Metropolis dynamics of a binary source with two bits of memory

A doubly infinite stationary sequence of bits continues with a 1 after 00, 01, 10 and 11 with probabilities 1/4, 2/3, 1/2 and 2/3. Each site flips at the rate min(1, new probability/old probability). Bound the generator's gap Δ in equilibrium.

All bounds are rounded outwards (lower ones down, upper ones up), and the certificate's g − Σa is rounded down. The percentage width comes from the printed bounds, as does the percentage after “at least”, which is rounded down.

Minus the generator is H = Σhᵢ, where hᵢ flips site i (the dot), and is a projector times the sum g of its two rates:
context | 0 → 1 | 1 → 0 | g
00·00 | 8/81 | 1 | 89/81
00·01 10·00 | 8/27 | 1 | 35/27
00·10 00·11 01·00 10·01 11·00 | 8/9 | 1 | 17/9
01·01 01·10 01·11 10·10 10·11 11·01 11·10 11·11 | 1 | 3/8 | 11/8

Path coupling gives Δ ≥ κ if a one-site difference between two copies always heals faster, by κ, than it spreads. It spreads to a neighbour at the difference of that neighbour's two flip rates. The worst contexts, one for each net rate:
context | healing rate | spreading rates at offsets −2,−1,1,2 | net
0110·0001 | 35/27 | 5/8, 1/9, 64/81, 16/27 | −533/648
0000·0000 | 89/81 | 16/81, 64/81, 64/81, 16/81 | −71/81
0100·0001 | 89/81 | 1/9, 19/27, 64/81, 16/27 | −89/81
0000·0001 | 89/81 | 16/81, 64/81, 64/81, 16/27 | −103/81
1000·0001 | 89/81 | 16/27, 64/81, 64/81, 16/27 | −5/3
So it fails.

On 2 free sites (in parentheses) between fixed ones, the slowest blocks of H are
00(00,01,10,11)00: [[16,−8,−8,0], [−81,153,0,−72], [−81,0,153,−72], [0,−81,−81,162]]/81, characteristic polynomial x(9x − 17)(729x² − 2979x + 1874), eigenvalues 0, 0.777, 17/9, 3.31
00(00,01,10,11)01 (and 1 more with this spectrum): [[256,−192,−64,0], [−648,1224,0,−576], [−648,0,1296,−648], [0,−648,−243,891]]/648, characteristic polynomial x(5832x³ − 33003x² + 55670x − 26195), eigenvalues 0, 0.786, 1.97, 2.91
01(00,01,10,11)01 (and 3 more with this spectrum): [[128,−64,−64,0], [−72,144,0,−72], [−72,0,144,−72], [0,−27,−27,54]]/72, characteristic polynomial x(x − 2)(36x² − 163x + 139), eigenvalues 0, 1.14, 2, 3.39
10(00,01,10,11)01: [[128,−64,−64,0], [−216,432,0,−216], [−216,0,432,−216], [0,−81,−81,162]]/216, characteristic polynomial x(x − 2)(108x² − 361x + 193), eigenvalues 0, 0.668, 2, 2.67

On 3 free sites, the slowest blocks of H are
00(000,001,010,011,100,101,110,111)00: [[192,−64,−64,0,−64,0,0,0], [−648,1416,0,−576,0,−192,0,0], [−648,0,1800,−576,0,0,−576,0], [0,−648,−648,1872,0,0,0,−576], [−648,0,0,0,1416,−192,−576,0], [0,−648,0,0,−648,1944,0,−648], [0,0,−648,0,−648,0,1872,−576], [0,0,0,−648,0,−243,−648,1539]]/648, eigenvalues 0, 0.624, 1.53, 2.06, 2.45, …
10(000,001,010,011,100,101,110,111)01: [[448,−192,−64,0,−192,0,0,0], [−648,1800,0,−576,0,−576,0,0], [−648,0,1944,−648,0,0,−648,0], [0,−648,−243,1539,0,0,0,−648], [−648,0,0,0,1800,−576,−576,0], [0,−648,0,0,−648,1944,0,−648], [0,0,−243,0,−648,0,1539,−648], [0,0,0,−243,0,−243,−243,729]]/648, eigenvalues 0, 0.623, 1.61, 1.94, 2.16, …

A short certificate, checked exactly, is M = 0.5{h₁,h₂} + 0.5{h₂,h₃} + {h₁,h₃} + ΣᵢΣ_P aᵢ(P) g(P) Pᵢ ≥ 0, where h = Σg(P) P, with one projector P for each context:
context | g | a₁, a₂, a₃ | g − Σa
00·00 | 89/81 | 0.25, 0.2, 0.33 | 0.318
00·01 | 35/27 | 0.75, −0.1, 0.33 | 0.316
00·10, 01·00 | 17/9 | 0.4, 0.8, 0.37 | 0.318
00·11 | 17/9 | 0.55, 0.65, 0.37 | 0.318
01·01 | 11/8 | 0.1, 0.8, 0.16 | 0.315
01·10 | 11/8 | −0.1, 1.2, −0.04 | 0.315
01·11 | 11/8 | 0.5, 0.6, −0.04 | 0.315
10·00 | 35/27 | 0.3, −0.1, 0.78 | 0.316
10·01 | 17/9 | 1, −0.45, 1.02 | 0.318
10·10 | 11/8 | 0.2, 0.8, 0.06 | 0.315
10·11 | 11/8 | 0.4, 0.6, 0.06 | 0.315
11·00 | 17/9 | 0.4, 0.6, 0.57 | 0.318
11·01 | 11/8 | 0, 0.65, 0.41 | 0.315
11·10 | 11/8 | −0.05, 0.6, 0.51 | 0.315
11·11 | 11/8 | 0.6, −0.1, 0.56 | 0.315
The anticommutators have total weight 1 at each distance up to 2, as in H², and farther terms commute and have products ≥ 0. So the translates of M add up to at most H² − 0.315H, and Δ ≥ 0.315.

The transfer matrix on 00, 01, 10, 11 is [[9,3,0,0], [0,0,4,8], [6,6,0,0], [0,0,4,8]]/12. From x(x − 1)(12x² − 5x − 1) = 0 its top eigenvalue is 1, with left vector (2, 1, 1, 2) and right (1, 1, 1, 1). So P(000) = 1/4, P(001) = 1/12, P(010) = 1/18, P(011) = 1/9, P(100) = 1/12, P(101) = 1/12, P(110) = 1/9, P(111) = 2/9.

Upper bounds. A test function Σₓe^(ikx)uₓ gives Δ ≤ f/S, its Dirichlet form over its variance, per site. Below, [w] is 1 where the string w occurs and 0 elsewhere. For u = [0] at k = 0, f sums probability × rate × |change|² over one direction of each move that contributes: 0(1→0)0 1/18 × 1 × 1; 00(1→0)1 1/18 × 1 × 1; 10(1→0)1 1/18 × 3/8 × 1; 1(1→0)00 1/18 × 1 × 1; 1(1→0)01 1/18 × 3/8 × 1; 1(1→0)1 2/9 × 3/8 × 1. S is the Fourier sum of the covariances at all distances. The best few distinct bounds from each length of string, with k the best multiple of π/2 or π/3 for each u:
u | mean | covariance at distance 0, 1, … | k | S | f | Δ ≤
[0] | 1/2 | 1/4, 1/12, 1/18 | 0 | 2/3 | 7/24 | 7/16
[00] | 1/3 | 2/9, 5/36, 11/144 | 0 | 23/27 | 3/8 | 81/184
[11] | 1/3 | 2/9, 1/9, 1/27 | 0 | 17/27 | 35/72 | 105/136
[000] | 1/4 | 3/16, 1/8, 5/64 | 0 | 19/24 | 13/36 | 26/57
[111] | 2/9 | 14/81, 8/81, 4/81 | 0 | 134/243 | 16/27 | 72/67
[0000] | 3/16 | 39/256, 27/256, 9/128, 45/1024 | 0 | 45/64 | 67/192 | 67/135
Optimizing u on 3, 4, 5, 7, 9 sites (4, 8, 16, 64, 256 parameters, 0.3 s) gives Δ ≤ 0.390, 0.383, 0.383, 0.382, 0.382 at k = 0.

Lower bounds. Let εₘ be the least nonzero level of m consecutive terms with the worst fixed boundary. Terms more than 2 apart commute, so their products are ≥ 0, and ‖h‖ ≤ 17/9. Squaring the block and adding its translates, as Knabe did, then gives Δ ≥ (mεₘ − 2² × 17/9)/(m − 2), which no length below makes positive. More flexibly, a semidefinite program makes Σᵢⱼhᵢhⱼ/(m − |i − j|) − γΣhᵢ/m + Y⊗1 − 1⊗Y ≥ 0 on the block, where Y acts on the excited states of m − 1 terms, within each class of strings that they connect. Over all translates Y cancels and only distant products are missing, so H² ≥ γH and Δ ≥ γ.
m | largest matrix | εₘ ≥ | that boundary | unknowns in Y | γ | seconds
3 | 8 | 0.6231 | 10…01 | 96 | 0.333 | 0.06
4 | 16 | 0.5409 | 00…00 | 448 | 0.360 | 0.1
5 | 32 | 0.4922 | 00…00 | 1920 | 0.370 | 2
6 | 64 | 0.4621 | 00…00 | – | not run | 0.04
7 | 128 | 0.4426 | 00…00 | – | not run | 0.2
8 | 256 | 0.4295 | 00…00 | – | not run | 0.8

What mattered at m = 5. Each version of that inequality is limited by a worst block state (uncertified), whose products at distance 0, 1, … add up to about the best γ, in units of its energy. With Y = 0 it has 15.3, 21.2, 27.0, 21.2, 15.3% of its energy on successive terms, whereas Y forces equal shares.
version | % of its energy in the leading contexts | products by distance | γ
Y = 0 | 00·00: 16, 00·01: 14, 10·00: 14, 00·10: 9, the rest: 47 | 1.496, −0.926, −0.414, 0.007, 0.0002 | 0.163
no products beyond distance 2 | 00·00: 38, 00·11: 9, 11·00: 9, 00·10: 9, the rest: 35 | 1.449, −0.834, −0.279 | 0.335
full | 00·00: 27, 00·11: 11, 11·00: 11, 00·01: 10, the rest: 41 | 1.497, −0.820, −0.324, 0.014, 0.004 | 0.370

So 0.370 ≤ Δ ≤ 0.382, a width of 3.1% of the upper bound. The level ε₈ exceeds Δ by at least 12%.